Cluster expansion of a lattice gas on the chain: how to share the energy among clusters

The infinite chain has a site at every integer x, and R is the distance between two sites. Each site has an occupation n = 0 or 1, and H = Σ V nᵢnⱼ + Σ W nᵢnⱼnₖ − Σ μ nᵢ, counting each pair once, with couplings labelled by symmetry class. W acts on every image of the straight row 0, 1, 2 (1 per site).

class | R² | example | pairs per site
1 | 1 | 0 to 1 | 1
2 | 4 | 0 to 2 | 1
3 | 9 | 0 to 3 | 1

Bound the ground-state energy per site, E₀, for (V₁, V₂, V₃, W, μ) = (3, −1, 1, 1, 9), (4, 1, −1, 1, 3) and (6, 4, 6, −3, 20).

Lower bounds given as decimals are rounded down. Gaps come from the printed bounds.

With spatial averages θ = ⟨n⟩, P = ⟨nᵢnⱼ⟩ and T = ⟨nᵢnⱼnₖ⟩, the energy per site is E = V₁P₁ + V₂P₂ + V₃P₃ + WT − μθ. If a cluster's energy ε averages to E over its symmetry images, then E₀ ≥ min ε. Equal shares divide each coefficient by the number of such terms in the cluster. Optimized shares, from a linear program, move weight between terms that are congruent under the lattice's symmetries. Consistent marginals also allow differences of congruent products that are not in H, which average to zero too. Every bound is checked exactly on all states. The clusters need not be nested, and a site's letter also stands for its value.

sites | cluster | terms in θ, P₁, P₂, P₃, T | states up to symmetry
4 | a at −1, b at 0, c at 1, d at 2 | 4, 3, 2, 1, 2 | 10
5 | a at −1, b at 0, c at 1, d at 2, e at 3 | 5, 4, 3, 2, 3 | 20
7 | a at −2, b at −1, c at 0, d at 1, e at 2, f at 3, g at 4 | 7, 6, 5, 4, 5 | 72
9 | a at −3, b at −2, c at −1, d at 0, e at 1, f at 2, g at 3, k at 4, l at 5 | 9, 8, 7, 6, 7 | 272
10 | a at −4, b at −3, c at −2, d at −1, e at 0, f at 1, g at 2, k at 3, l at 4, m at 5 | 10, 9, 8, 7, 8 | 528

The 4-site cluster can be checked by hand. The table below lists its states up to symmetry, with their sums of the terms in θ, P₁, P₂, P₃, T, and their energies.
For (3, −1, 1, 1, 9), equal shares for (θ, P₁, P₂, P₃, T) are (−9/4, 1, −1/2, 1, 1/2), which gives ε₁ ≥ −21/4. Adding (1/4)(a + d) − (1/4)(b + c), which averages to 0, gives ε₁′ ≥ −5.
For (4, 1, −1, 1, 3), equal shares are (−3/4, 4/3, 1/2, −1, 1/2), which gives ε₂ ≥ −5/2. Adding (7/12)(a + d) − (7/12)(b + c), which averages to 0, gives ε₂′ ≥ −4/3.
For (6, 4, 6, −3, 20), equal shares are (−5, 2, 2, 6, −3/2), which gives ε₃ ≥ −21/2. Adding −(21/10)(a + d) + (21/10)(b + c) − (1/5)(ab + cd) + (2/5)bc, which averages to 0, gives ε₃′ ≥ −41/5.

abcd | sums of its terms | 4ε₁ | 2ε₁′ | 12ε₂ | 6ε₂′ | 2ε₃ | 10ε₃′
0000 | 0, 0, 0, 0, 0 | 0 | 0 | 0 | 0 | 0 | 0
0001 | 1, 0, 0, 0, 0 | −9 | −4 | −9 | −1 | −10 | −71
0010 | 1, 0, 0, 0, 0 | −9 | −5 | −9 | −8 | −10 | −29
0011 | 2, 1, 0, 0, 0 | −14 | −7 | −2 | −1 | −16 | −82
0101 | 2, 0, 1, 0, 0 | −20 | −10 | −12 | −6 | −16 | −80
0110 | 2, 1, 0, 0, 0 | −14 | −8 | −2 | −8 | −16 | −34
0111 | 3, 2, 1, 0, 1 | −19 | −10 | 17 | 5 | −21 | −82
1001 | 2, 0, 0, 1, 0 | −14 | −6 | −30 | −8 | −8 | −82
1011 | 3, 1, 1, 1, 0 | −21 | −10 | −17 | −5 | −10 | −73
1111 | 4, 3, 2, 1, 2 | −20 | −10 | 24 | 12 | −14 | −70

For (3, −1, 1, 1, 9), take the full lattice. Its moments (θ, P₁, P₂, P₃, T) are (1, 1, 1, 1, 1), so E₀ ≤ −5. The table gives a lowest state of each cluster under equal shares, and its lower bounds. Gaps, in brackets, are relative to the ordering energy (a uniformly random configuration’s energy minus this one’s), −29/8 + 5 = 11/8. Consistent marginals gain nothing over optimized shares on these clusters.

sites | lowest state | equal | optimized
4 | 1011 | −21/4 (18%) | −5
5 | 10101 | −91/15 (78%) | −5
7 | 1010101 | −201/35 (54%) | −5
9 | 101010101 | −39/7 (42%) | −5
10 | 1010101011 | −5.424 (31%) | −5

So E₀ = −5. On 4 sites equal shares pick 1011, which, averaged over the cluster's symmetries, gives ⟨b⟩ = 1/2 but ⟨a⟩ = 1, although these are congruent.

For (4, 1, −1, 1, 3), take particles only where x ≡ 0 mod 3 (3-site cell). Its moments are (1/3, 0, 0, 1/3, 0), so E₀ ≤ −4/3. Gaps, in brackets, are relative to the ordering energy, −3/8 + 4/3 = 23/24. Consistent marginals gain nothing over optimized shares on these clusters.

sites | lowest state | equal | optimized
4 | 1001 | −5/2 (122%) | −4/3
5 | 01001 | −17/10 (38%) | −4/3
7 | 1001001 | −25/14 (47%) | −4/3
9 | 100100101 | −32/21 (20%) | −4/3
10 | 1001001001 | −57/35 (31%) | −4/3

So E₀ = −4/3.

For (6, 4, 6, −3, 20), take vacancies only where x ≡ 0, 1 mod 5 (5-site cell). Its moments are (3/5, 2/5, 1/5, 1/5, 1/5), so E₀ ≤ −41/5. Gaps, in brackets, are relative to the ordering energy, −51/8 + 41/5 = 73/40. Consistent marginals gain nothing over optimized shares on these clusters.

sites | lowest state | equal | optimized
4 | 0111 | −21/2 (126%) | −41/5
5 | 10101 | −28/3 (62%) | −41/5
7 | 1100111 | −671/70 (76%) | −41/5
9 | 111000111 | −211/21 (101%) | −41/5
10 | 1110001111 | −1585/168 (68%) | −41/5

So E₀ = −41/5.

The linear programs for the two largest clusters took 0.1 s on 9 sites and 0.3 s on 10 sites.